Weighted clusters for the spin-1/2 Heisenberg model on the triangle-decorated hyperoctagon lattice, J = (1, 1)

Spins 1/2 sit on the infinite hyperoctagon lattice with an extra site joined to both ends of every bond. Its 3D cell has ten sites (A1 to A4, B1 to B6), and A3(0,1,0) is A3 shifted by (0,1,0) cells. Each cell's 18 bonds form two symmetry classes:
class 1, J₁ = 1: A1–A2, A1–A3(0,1,0), A1–A4(0,0,−1), A2–A3, A2–A4, A3–A4(1,0,0) (original bonds, making a connected net)
class 2, J₂ = 1: A1–B1, A1–B2(0,1,0), A1–B4(0,0,−1), A2–B1, A2–B3, A2–B6, A3–B2, A3–B3, A3–B5, A4–B4, A4–B5(−1,0,0), A4–B6 (making a connected net)
H = Σ J Sᵢ·Sⱼ counts each bond once, with ħ = 1. Bound the ground-state energy per site, e.

Bounds are rounded outwards (lower ones down, upper ones up), and a tiny safety margin can shift even round values. Unless stated otherwise, gaps and percentages come from the printed numbers.

Let c₁, c₂ be the means of ⟨S·S⟩ over each class. Then e = 0.6 c₁ + 1.2 c₂. Adding angular momenta shows c₁ + 2c₂ ≥ −3/4 on a triangle (A1, A2, B1). Multiplying by 0.6 gives e ≥ −0.4500.

Any state bounds e from above. These repeat a unit along the given cell vectors, perhaps with commuting or disjoint gates on top, so that interval arithmetic can evaluate them on the infinite lattice.
optimized unit | repeated by | e ≤
20 unentangled spins | (1,1,0) (1,0,1) (0,1,1) | −0.225 + 10⁻⁶
ten spins with 18 commuting gates exp(−iθSᶻSᶻ), one a bond, in local axes | (1,0,0) (0,1,0) (0,0,1) | −0.3601
two 10-site clusters | (1,1,2) (1,0,0) (0,1,0) | −0.3795
one 10-site cluster joined by two 4-site gates | (1,0,0) (0,1,0) (0,0,1) | −0.3920

For Anderson's cluster bound, spread one cell's total couplings, 6 for c₁ and 12 for c₂, over the matching terms in a cluster, to make an operator W. Averaged over its symmetry copies, ⟨W⟩ = 10e in the ground state, so e ≥ λ/10 for its lowest eigenvalue λ. The weights can be tuned, and other terms added with weights that cancel over equivalent places, since neither changes that average. These are six of 43 clusters tried with tuned weights, each the best trade-off of bound and simplicity in its size range, except V, picked as a weaker contrast:
I, B1 with its two neighbours: B1, A1, A2
II, A1 with its six neighbours: A1, A2, A3(0,1,0), A4(0,0,−1), B1, B2(0,1,0), B4(0,0,−1)
III, B1 with its two neighbours and eight further sites: B1, A1, A2, B3, B6, B2(0,1,0), B4(0,0,−1), A3, A4, A3(0,1,0), A4(0,0,−1)
IV, a class-2 bond with its five neighbours and six further sites: A1, B1, A2, B2(0,1,0), B4(0,0,−1), A3(0,1,0), A4(0,0,−1), B3, B6, A3, A4, B3(0,1,0), B6(0,0,−1)
V, A1 with its six neighbours and six further sites: A1, A2, A3(0,1,0), A4(0,0,−1), B1, B2(0,1,0), B4(0,0,−1), B3, B6, B3(0,1,0), B5(0,1,0), B6(0,0,−1), B5(−1,0,−1)
VI, B1 with its two neighbours and twelve further sites: B1, A1, A2, B3, B6, B2(0,1,0), B4(0,0,−1), A3, A4, A3(0,1,0), A4(0,0,−1), B2, B4, B3(0,1,0), B6(0,0,−1)

The table has certified lower bounds on e, with the number of free weights in brackets. The gap is from a row's best bound to the best trial state's energy, relative to that energy's magnitude, 0.3920.
cluster | sites | bonds by class | equal weights | tuned weights | added pair terms | added four-site terms | gap | seconds
I | 3 | 1+2 | −0.4501 | none free | none free | not run | 15% | <0.1
II | 7 | 3+6 | −0.4501 | −0.4148 (1) | none free | none free | 5.8% | <0.1
III | 11 | 5+10 | −0.4501 | −0.4094 (3) | −0.4074 (7) | −0.4054 (42) | 3.4% | 2
IV | 13 | 5+12 | −0.4978 | −0.4092 (8) | −0.4072 (27) | not run | 3.9% | 5
V | 13 | 3+12 | −0.5069 | −0.4136 (2) | −0.4105 (5) | −0.4082 (29) | 4.1% | 15
VI | 15 | 5+14 | −0.5083 | −0.4092 (4) | −0.4071 (14) | not run | 3.9% | 25
On III, tuned weights close 70% of the gap from −0.4501, added pair terms 3.4% and added four-site terms 3.4%. The 11 sites of III beat the 13 of V by 0.0028.

Number the sites of III from 1 to 11. Each row's terms share its weight evenly.
for | terms | equal weight | mean in a ground state of that W | tuned weight
c₁ | 2–3 | 1.2 | −0.083 | 2
c₁ | 2–10, 2–11, 3–8, 3–9 | 4.8 | −0.083 | 4
c₂ | 1–2, 1–3 | 2.4 | −0.333 | 4.3
c₂ | 2–6, 2–7, 3–4, 3–5 | 4.8 | −0.083 | 5.5
c₂ | 4–8, 5–9, 6–10, 7–11 | 4.8 | −0.583 | 2.2
Equal weights let c₂ be −0.583 on 4–8 but −0.083 on the equivalent 2–6. Tuning gives these two terms the weights 0.55 and 1.4, and both means become −0.340 in a mixture of the tuned W's lowest states. For total Sᶻ = 1/2, 3/2, 5/2, 7/2, 9/2, W's lowest levels are −4.0950, −4.0885, −4.0687, −4.0345, −1.2339, and no other sector goes below the least of them. With these rounded weights, interval Cholesky factorization proves W ≥ −4.0950, so e ≥ −0.4095. The table's −0.4094 comes from a separate certificate, with the weights tuned to seven decimals.

That optimum still tells apart operators that the lattice makes equivalent. Added terms equalize the sets (a) and (b) in turn, each the best of up to four tried, using three of the four further free weights.
set | added terms | mean just before its turn | weight
(a) | S·S on 1–8, 1–9, 1–10, 1–11 | −0.066 | −0.27
(a) | S·S on 2–4, 2–5, 3–6, 3–7 | −0.038 | 0.55
(a) | S·S on 4–9, 5–8, 6–11, 7–10 | −0.162 | −0.28
(b) | S·S on 2–8, 2–9, 3–10, 3–11 | 0.036 | 0.08
(b) | S·S on 8–9, 10–11 | −0.091 | −0.08
The five earlier weights are now 2.26, 3.74, 4.01, 5.62, 2.37. With this rounding, W ≥ −4.0742, so e ≥ −0.4075, a gain of 0.002. With unrounded weights, the two steps bring 68% and 32% of the gain. The table's −0.4074 comes from a separate certificate, with all seven free weights tuned to seven decimals.

The best lower bound is the table's entry for III with added four-site terms, whose certificate isn't printed. So −0.4054 ≤ e ≤ −0.3920, which is 0.1670 to 0.1804 below the unentangled state's −0.225. Diagonalizing 20 sites with periods (1,1,0) (1,0,1) (0,1,1) gives an uncertified −0.4013.
uncertified mean | optimum of cluster III | best trial state | difference × coefficient in e
c₁ | −0.0095 | 0.0442 | 0.0322
c₂ | −0.3331 | −0.3488 | −0.0188
The last column adds up to 0.0134, which is cluster III's gap.

Retuning cluster IV, without added terms, at other values of J₂ gives these bounds, beside its uncertified means:
J₂ | e ≥ | c₁ | c₂
0.25 | −0.2562 | −0.41 | −0.04
0.5 | −0.2772 | −0.36 | −0.10
0.75 | −0.3211 | −0.25 | −0.19
1.25 | −0.5170 | 0.07 | −0.37
1.5 | −0.6312 | 0.10 | −0.39
2 | −0.8650 | 0.13 | −0.39
Used as a trial state at another J₂, the original ground state has energy e + (1.2 c₂)(J₂ − 1), which can't be below that row's bound. Since e ≤ −0.3920, J₂ = 2 gives c₂ ≥ (−0.8650 + 0.3920)/1.2 ≥ −0.395 and J₂ = 0.75 gives c₂ ≤ (−0.3211 + 0.3920)/(−0.3) ≤ −0.236.